Weighted clusters for the spin-1/2 XXZ model in a field on the frustrated bilayer J₁–J₂ square lattice, J = (1, 1, 1, 1, 1), Δ = 2, h = 6

Spins 1/2 sit on the infinite frustrated bilayer J₁–J₂ square lattice. Its 2D cell has two sites (A1, A2), and A1(1,0) is A1 shifted by (1,0) cells. Each cell's 17 bonds form five symmetry classes:
class 1, J₁ = 1: A1–A1(1,0), A1–A1(0,1), A2–A2(1,0), A2–A2(0,1) (in a layer, making separate nets)
class 2, J₂ = 1: A1–A1(1,1), A1–A1(1,−1), A2–A2(1,1), A2–A2(1,−1) (in a layer, making separate nets)
class 3, J₃ = 1: A1–A2 (rungs, making dimers)
class 4, J₄ = 1: A1–A2(1,0), A1–A2(−1,0), A1–A2(0,1), A1–A2(0,−1) (diagonals between the layers, making separate nets)
class 5, J₅ = 1: A1–A2(1,1), A1–A2(1,−1), A1–A2(−1,1), A1–A2(−1,−1) (diagonals between the layers, making separate nets)
H = Σ J (SˣᵢSˣⱼ + SʸᵢSʸⱼ + Δ SᶻᵢSᶻⱼ) − h Σ Sᶻᵢ counts each bond once, with Δ = 2, h = 6 and ħ = 1. Bound the ground-state energy per site, e.

Bounds are rounded outwards (lower ones down, upper ones up). Gaps and percentages come from the printed numbers.

Let t₁, t₂, t₃, t₄, t₅ be the means of ⟨SˣSˣ + SʸSʸ⟩ over each class, z₁, z₂, z₃, z₄, z₅ those of ⟨SᶻSᶻ⟩ over each class and m that of ⟨Sᶻ⟩ over the sites. Then e = 2t₁ + 2t₂ + 0.5 t₃ + 2t₄ + 2t₅ + 4z₁ + 4z₂ + z₃ + 4z₄ + 4z₅ − 6m. Let each bond take the field (6/17)|J| from each end. One bond splits by its total Sᶻ, with levels −1, 0, 5/34, 29/34. Term by term, e ≥ −(17/2) × 1 = −8.5000.

Any state bounds e from above. These repeat a unit along the given cell vectors, perhaps with commuting or disjoint gates on top, so that interval arithmetic can evaluate them on the infinite lattice.
optimized unit | repeated by | e ≤
eight unentangled spins | (2,0) (0,2) | −1.7647
eight spins with 68 commuting gates exp(−iθSᶻSᶻ), one a bond, in local axes | (2,0) (0,2) | −1.8613
one 16-site cluster | (2,2) (2,−2) | −1.8228
one 16-site cluster joined by four 4-site gates | (2,2) (2,−2) | −1.8441

For Anderson's cluster bound, spread one cell's total couplings, 4 for t₁, 4 for t₂, 1 for t₃, 4 for t₄, 4 for t₅, 8 for z₁, 8 for z₂, 2 for z₃, 8 for z₄, 8 for z₅ and −12 for m, over the matching terms in a cluster, to make an operator W. Averaged over its symmetry copies, ⟨W⟩ = 2e in the ground state, so e ≥ λ/2 for its lowest eigenvalue λ. The weights can be tuned, and other terms added with weights that cancel over equivalent places, since neither changes that average. These are six of 50 clusters tried with tuned weights, each the best trade-off of bound and simplicity in its size range, except IV, picked as a weaker contrast:
I, a 6-site simplex: A1, A2, A1(0,−1), A2(1,0), A1(1,−1), A2(1,−1)
II, a 5-site simplex with three of its 25 neighbours: A1, A2, A2(1,0), A1(1,−1), A2(1,−1), A2(0,−1), A2(2,0), A2(1,1)
III, a 6-site simplex with four of its 24 neighbours: A1, A2, A1(1,0), A1(0,−1), A2(1,0), A2(0,−1), A1(1,−1), A2(1,−1), A1(−1,1), A2(−1,1)
IV, a class-3 bond with eight of its 16 neighbours: A1, A2, A1(1,0), A1(−1,0), A1(0,1), A1(0,−1), A2(1,0), A2(−1,0), A2(0,1), A2(0,−1)
V, a 6-site simplex with six of its 24 neighbours: A1, A2, A1(1,0), A1(0,−1), A2(1,0), A2(0,−1), A1(1,−1), A2(1,−1), A1(−1,0), A1(0,1), A2(−1,0), A2(0,1)
VI, a 6-site simplex with eight of its 24 neighbours: A1, A2, A1(1,0), A1(0,−1), A2(1,0), A2(0,−1), A1(1,−1), A2(1,−1), A1(−1,1), A2(−1,1), A1(−1,0), A1(0,1), A2(−1,0), A2(0,1)

The table has certified lower bounds on e, with the number of free weights in brackets. The gap is from a row's best bound to the best trial state's energy, relative to that energy's magnitude, 1.8613.
cluster | sites | bonds by class | equal weights | tuned weights | added pair terms | added three-site terms | gap | seconds
I | 6 | 4+2+2+4+3 | −2.8348 | −2.6241 (3) | none free | −2.5554 (7) | 37% | 0.7
II | 8 | 6+6+2+4+4 | −2.6654 | −2.3840 (20) | none free | −2.3158 (80) | 24% | 2
III | 10 | 8+6+5+8+6 | −2.8593 | −2.2614 (21) | none free | −2.1961 (89) | 18% | 5
IV | 10 | 8+8+5+8+8 | −2.6319 | −2.5600 (3) | none free | −2.4074 (7) | 29% | 3
V | 12 | 12+10+6+12+10 | −2.3869 | −2.1749 (29) | none free | −2.1220 (173) | 14% | 48
VI | 14 | 16+12+7+16+12 | −2.4586 | −2.1133 (18) | none free | not run | 14% | 7
On VI, tuned weights close 58% of the gap from −2.4586 and added pair terms none. The 8 sites of II beat the 10 of IV by 0.0916.

Number the sites of I from 1 to 6. Each row's terms share its weight evenly.
for | terms | equal weight | mean in a ground state of that W | tuned weight
t₁ | 1–3, 2–4, 3–5, 4–6 | 4 | −0.001 | 4
t₂ | 1–5, 2–6 | 4 | −0.419 | 4
t₃ | 1–2, 5–6 | 1 | 0.094 | 1
t₄ | 1–4, 2–3, 3–6, 4–5 | 4 | −0.001 | 4
t₅ | 1–6, 2–5 | 8/3 | −0.160 | 3.91
t₅ | 3–4 | 4/3 | 0.001 | 0.09
z₁ | 1–3, 2–4, 3–5, 4–6 | 8 | 0.000 | 8
z₂ | 1–5, 2–6 | 8 | −0.232 | 8
z₃ | 1–2, 5–6 | 2 | 0.110 | 2
z₄ | 1–4, 2–3, 3–6, 4–5 | 8 | 0.000 | 8
z₅ | 1–6, 2–5 | 16/3 | −0.127 | 5.91
z₅ | 3–4 | 8/3 | 0.249 | 2.09
m | 1, 2, 5, 6 | −8 | 0.0003 | −9.83
m | 3, 4 | −4 | 0.499 | −2.17
Equal weights let m be 0.0003 on site 1 but 0.499 on the equivalent site 3. Tuning gives these two terms the weights −2.5 and −1.1, and both means become 0.045 in a mixture of the tuned W's lowest states. For total Sᶻ = −2, −1, 0, 1, 2, W's lowest levels are 4.3375, −3.0756, −5.2485, −5.2482, −2.7475, and no other sector goes below the least of them. With these rounded weights, interval Cholesky factorization proves W ≥ −5.2485, so e ≥ −2.6243. The table's −2.6241 comes from a separate certificate, with the weights tuned to seven decimals.

The best lower bound is the table's entry for VI with tuned weights, whose certificate isn't printed. So −2.1133 ≤ e ≤ −1.8613, which is 0.0966 to 0.3486 below the unentangled state's −1.7647.
uncertified mean | optimum of cluster VI | best trial state | difference × coefficient in e
t₁ | −0.0246 | −0.0202 | 0.0088
t₂ | −0.1627 | −0.0487 | 0.2280
t₃ | 0.1261 | 0.0536 | −0.0363
t₄ | −0.0246 | −0.0202 | 0.0088
t₅ | −0.1627 | −0.0487 | 0.2280
z₁ | −0.0013 | 0.0008 | 0.0084
z₂ | −0.1333 | −0.1948 | −0.2460
z₃ | 0.1239 | 0.1964 | 0.0725
z₄ | −0.0013 | 0.0008 | 0.0084
z₅ | −0.1333 | −0.1948 | −0.2460
m | 0.0791 | 0.0428 | 0.2178
The last column adds up to 0.2524, which differs from cluster VI's gap of 0.2520 owing to rounding.

Retuning cluster V, without added terms, at other values of h gives these bounds, beside some of its uncertified means:
h | e ≥ | m
0 | −2.0189 | 0.00
2 | −2.0263 | 0.01
4 | −2.0496 | 0.02
8 | −2.3872 | 0.13
10 | −2.6750 | 0.19
14 | −3.5929 | 0.29
Used as a trial state at another h, the original ground state has energy e + (−m)(h − 6), which can't be below that row's bound. Since e ≤ −1.8613, h = 10 gives m ≤ (−2.6750 + 1.8613)/(−4) ≤ 0.204 and h = 0 gives m ≥ (−2.0189 + 1.8613)/6 ≥ −0.027.